Lowest level of a dodecomino with free, attractive and hard walls

· · · · A
B · · C D
E F G H ·
I · J K L

In the union of these 12 unit squares, a particle has the energy ∫|∇ψ|² + ∮αψ², so that ∂ψ/∂n + αψ = 0 on the boundary. Here α = ∞ (hard, ψ = 0) along the right of B; α = −0.5 along the top of B, the left of J and the left of C; and α = 0 (free, or Neumann) on every other wall. Bound the lowest eigenvalue λ, in the continuum, and decide its sign. Also bound s = ∫ψ² over the walls with α = −0.5, for the normalized ground state.

Bounds are rounded outwards (lower ones down, upper ones up). Gaps and the bounds on s come from the printed numbers.

Along a straight run of squares, the energy per unit probability is at least the lowest level of an interval with the same length and end coefficients.

direction | runs | length | α at the ends | level ≥
along x | A, I | 1 | 0, 0 | 0
along x | B | 1 | 0, ∞ | 2.467
along x | CD | 2 | −0.5, 0 | −0.360
along x | EFGH | 4 | 0, 0 | 0
along x | JKL | 3 | −0.5, 0 | −0.293
along y | AD, GJ | 2 | 0, 0 | 0
along y | BEI | 3 | −0.5, 0 | −0.293
along y | CHK | 3 | 0, 0 | 0
along y | F, L | 1 | 0, 0 | 0

No square's two runs are cheaper than C's, so slicing gives λ ≥ −0.36.

From above, try a piecewise bilinear ψ with these corner values:

 ·  ·  ·  · 11 11
 0  0  · 17 11 11
 1  0  7 12 12 11
 1  3  9 10 10  9
 2  2 14 10  9  9

Summed over A to L, ∫|∇ψ|² = (0 + 4 + 114 + 4 + 24 + 292 + 70 + 24 + 10 + 76 + 4 + 4)/6 = 313/3 and ∫ψ² = (4356 + 4 + 6132 + 4558 + 66 + 958 + 3280 + 4368 + 148 + 4192 + 3424 + 3082)/36 = 8642/9. The integral of ψ² is 1040/3 where α = −0.5. So λ ≤ −621/8642 ≤ −0.07185.

Hersch's method gives each shared edge its own number p, and adds p∫ψ² over that edge to the energy on one side and −p∫ψ² on the other, which changes nothing in total. Each square then separates into intervals with these Robin coefficients at their ends (α at walls), and λ is at least the lowest square's level. The table gives each interval's two coefficients and its ground state, with rounded constants and coordinates measured within the square, and adds up the exact levels, each rounded down.

square | x ends: ground state | y ends: ground state | level ≥
A | (0, 0): 1 | (−0.13, 0): cosh(0.369(1−y)) | −0.136
B | (0, ∞): cos(πx/2) | (−1.39, −0.5): cosh(1.62(1−y) − 0.32) | 2.467 − 2.610 = −0.143
C | (−0.5, 0.24): cosh(0.644(1−x) + 0.39) | (0.31, 0): cos(0.530(1−y)) | −0.416 + 0.280 = −0.136
D | (−0.24, 0): cosh(0.510(1−x)) | (0, 0.13): cos(0.353y) | −0.261 + 0.124 = −0.137
E | (0, −0.89): cosh(1.11x) | (0.13, 1.39): cos(1.05y − 0.12) | −1.228 + 1.098 = −0.130
F | (0.89, −0.55): sinh(0.367x + 0.44) | (0, 0): 1 | −0.135
G | (0.55, −0.13): cos(0.552x − 0.78) | (−0.39, 0): cosh(0.668(1−y)) | 0.304 − 0.447 = −0.143
H | (0.13, 0): cos(0.353(1−x)) | (0.1, −0.31): cosh(0.509y + 0.20) | 0.124 − 0.259 = −0.135
I | (0, 0): 1 | (0, −0.13): cosh(0.369y) | −0.136
J | (−0.5, 0.14): cosh(0.698(1−x) + 0.20) | (0, 0.39): cos(0.587y) | −0.487 + 0.344 = −0.143
K | (−0.14, 0.13): cosh(0.168(1−x) + 1.0) | (0, −0.1): cosh(0.322y) | −0.029 − 0.104 = −0.133
L | (−0.13, 0): cosh(0.369(1−x)) | (0, 0): 1 | −0.136

Hence λ ≥ −0.143, set by B, G and J. Subdividing tightens this. Each row below uses the optimal p on its grid for the lower bound, and Rayleigh–Ritz with piecewise biquadratic functions for the upper one. The best trial state's kinetic energy is 0.113. Graded parts grow as 1:3:5:… from both ends.

parts per side | numbers p | functions | lower | upper | gap/kinetic energy | time
1 | 12 | 70 | −0.137 | −0.100 | 33% | 8 ms
2 equal | 72 | 236 | −0.123 | −0.104 | 17% | 20 ms
4 graded | 336 | 856 | −0.1145 | −0.1078 | 5.9% | 40 ms
8 graded | 1440 | 3248 | −0.1113 | −0.1088 | 2.2% | 0.1 s
16 graded | 5952 | 12640 | −0.11009 | −0.10915 | 0.83% | 0.7 s

The attraction pulls λ below zero, which the bilinear trial state is the first to prove.

If α = −0.5 is changed to β, the old ground state shows that the new level is at most −0.10915 + (β + 0.5)s.

β | lower | upper | hence
−0.75 | −0.2488 | −0.2470 | s ≤ 0.559
−0.55 | −0.1337 | −0.1322 | s ≤ 0.491
−0.45 | −0.0891 | −0.0877 | s ≥ 0.401
−0.25 | −0.0186 | −0.0173 | s ≥ 0.362

The best biquadratic trial state has s = 0.445, with 57.0% along the left of C, 42.9% along the left of J and 0.1% along the top of B.